Anisotropic chiral Rabi model with a Kerr term and a cross-Kerr term: which of two sectors lies lower

A doublet (σz = ±1, σ₊ = σ₋† = |↑⟩⟨↓|) couples to untruncated oscillators a and b. In units of a's quantum,
H = a†a + 0.75b†b + 0.1σz + 0.25a†²a² + 0.05a†a b†b + 0.4(aσ₊ + a†σ₋) + 1.5(b†σ₊ + bσ₋).
E₁ is the lowest energy among the states that H connects to |0,0,↓⟩ (no quanta in a, none in b), and E₂ the same for |0,0,↑⟩. Enclose E₂ − E₁.

Bounds are rounded outwards (lower ones down, upper ones up), and pivots are rounded down. Gaps come from the printed numbers.

First sector. aσ₊ annihilates |0,0,↓⟩, and b†σ₊ and a†σ₋ alternately generate |0,0,↓⟩, |0,1,↑⟩, |1,1,↓⟩, |1,2,↑⟩, |2,2,↓⟩, …. In this chain d(n) = ⟨n|H|n⟩ and β(n) = ⟨n−1|H|n⟩², counting sites from 0.
|j,j,↓⟩: d(2j) = j + 0.75j − 0.1 + 0.25j(j−1) + 0.05j² = 0.3j² + 1.5j − 0.1, β(2j) = 0.16j.
|j,j+1,↑⟩: d(2j+1) = j + 0.75(j+1) + 0.1 + 0.25j(j−1) + 0.05j(j+1) = 0.3j² + 1.55j + 0.85, β(2j+1) = 2.25(j+1).
Thus d = −0.1, 0.85, 1.7, 2.7, 4.1, 5.15, 7.1, 8.2, … and β = 0, 2.25, 0.16, 4.5, 0.32, 6.75, 0.48, 9, ….

Second sector. bσ₋ annihilates |0,0,↑⟩, and a†σ₋ and b†σ₊ alternately generate |0,0,↑⟩, |1,0,↓⟩, |1,1,↑⟩, |2,1,↓⟩, |2,2,↑⟩, ….
|j,j,↑⟩: d(2j) = j + 0.75j + 0.1 + 0.25j(j−1) + 0.05j² = 0.3j² + 1.5j + 0.1, β(2j) = 2.25j.
|j+1,j,↓⟩: d(2j+1) = (j+1) + 0.75j − 0.1 + 0.25j(j+1) + 0.05j(j+1) = 0.3j² + 2.05j + 0.9, β(2j+1) = 0.16(j+1).
Thus d = 0.1, 0.9, 1.9, 3.25, 4.3, 6.2, 7.3, 9.75, … and β = 0, 0.16, 2.25, 0.32, 4.5, 0.48, 6.75, 0.64, ….

In the first sector, ψ = (50, −38, 8, −5) has Σψ² = 4033 and Σdψ² = −250 + 1227.4 + 108.8 + 67.5 = 1153.7, and the links subtract 2(1900√2.25 + 304√0.16 + 40√4.5) ≥ 6112.9, so ⟨H⟩ ≤ (1153.7 − 6112.9)/4033 ≤ −1.229. For any weight q > 0, a link can lower the energy by at most qψ(n)² + (β/q)ψ(n−1)², by a completed square. So H ≥ diag R, with R(n) = d(n) − q(n) − β(n+1)/q(n+1) and q(0) = 0. In the second sector, q(2j) = 2j and q(2j+1) = 1.25(j+1) give
R(2j) = 0.3j² + 1.5j + 0.1 − 2j − 0.128 = 0.3j² − 0.5j − 0.028,
R(2j+1) = 0.3j² + 2.05j + 0.9 − 1.25(j+1) − 1.125 = 0.3j² + 0.8j − 1.475.
Beyond site 3, R(n) ≥ R(4) = 0.172 ≥ x = −0.428, so there the pivots of H − x, eliminated inwards by p(n) = d(n) − x − β(n+1)/p(n+1), are at least q(n). From q(4) = 4, rounding down:
p(3): 3.678 − 4.5/4 → 2.553
p(2): 2.328 − 0.32/2.553 → 2.202
p(1): 1.328 − 2.25/2.202 → 0.306
p(0): 0.528 − 0.16/0.306 → 0.005
All are positive, so E₂ ≥ −0.428 > −1.229 ≥ E₁.

Conversely, for E₂, ψ = (8, −10, 7, −1) has Σψ² = 214 and Σdψ² = 6.4 + 90 + 93.1 + 3.25 = 192.75, and the links subtract 2(80√0.16 + 70√2.25 + 7√0.32) ≥ 281.91, so ⟨H⟩ ≤ (192.75 − 281.91)/214 ≤ −0.416. For E₁, q(2j) = 1.25j and q(2j+1) = 1.25(j+1) give
R(2j) = 0.3j² + 1.5j − 0.1 − 1.25j − 1.8 = 0.3j² + 0.25j − 1.9,
R(2j+1) = 0.3j² + 1.55j + 0.85 − 1.25(j+1) − 0.128 = 0.3j² + 0.3j − 0.528.
Beyond site 3, R(n) ≥ R(4) = −0.2 ≥ x = −1.232, and from q(4) = 2.5:
p(3): 3.932 − 0.32/2.5 → 3.804
p(2): 2.932 − 4.5/3.804 → 1.749
p(1): 2.082 − 0.16/1.749 → 1.99
p(0): 1.132 − 2.25/1.99 → 0.001
Hence 0.801 ≤ E₂ − E₁ ≤ −0.416 + 1.232 = 0.816.

With more digits, and the two gaps' sum relative to the splitting of about 0.806:
last site kept | E₁ | E₂ | both gaps/splitting | decided | time
1 | [−1.35, −1.19] | [−0.50, −0.06] | 0.74 | yes | 5 ms
2 | [−1.249, −1.217] | [−0.427, −0.399] | 0.074 | yes | 8 ms
3 | [−1.23098, −1.23027] | [−0.4264, −0.4177] | 0.012 | yes | 6 ms
4 | [−1.23077, −1.23059] | [−0.42479, −0.42453] | 5.5e-4 | yes | 8 ms
5 | [−1.2306808, −1.2306786] | [−0.424705, −0.424674] | 4.1e-5 | yes | 7 ms
So 0.805973 ≤ E₂ − E₁ ≤ 0.806007 from the last row, against 0.2 without the coupling. The last row's upper states have ⟨a†a⟩ ≈ 0.0239, ⟨b†b⟩ ≈ 0.383 and ⟨σz⟩ ≈ −0.282, against ⟨a†a⟩ ≈ 0.731, ⟨b†b⟩ ≈ 0.237 and ⟨σz⟩ ≈ 0.013 (uncertified).

With the couplings scaled by λ:
λ | E₂ − E₁
0.25 | [0.317, 0.318]
0.5 | [0.547, 0.548]
0.75 | [0.729, 0.730]
1 | [0.805, 0.807]
1.25 | [0.829, 0.830]
1.5 | [0.836, 0.837]
2 | [0.854, 0.855]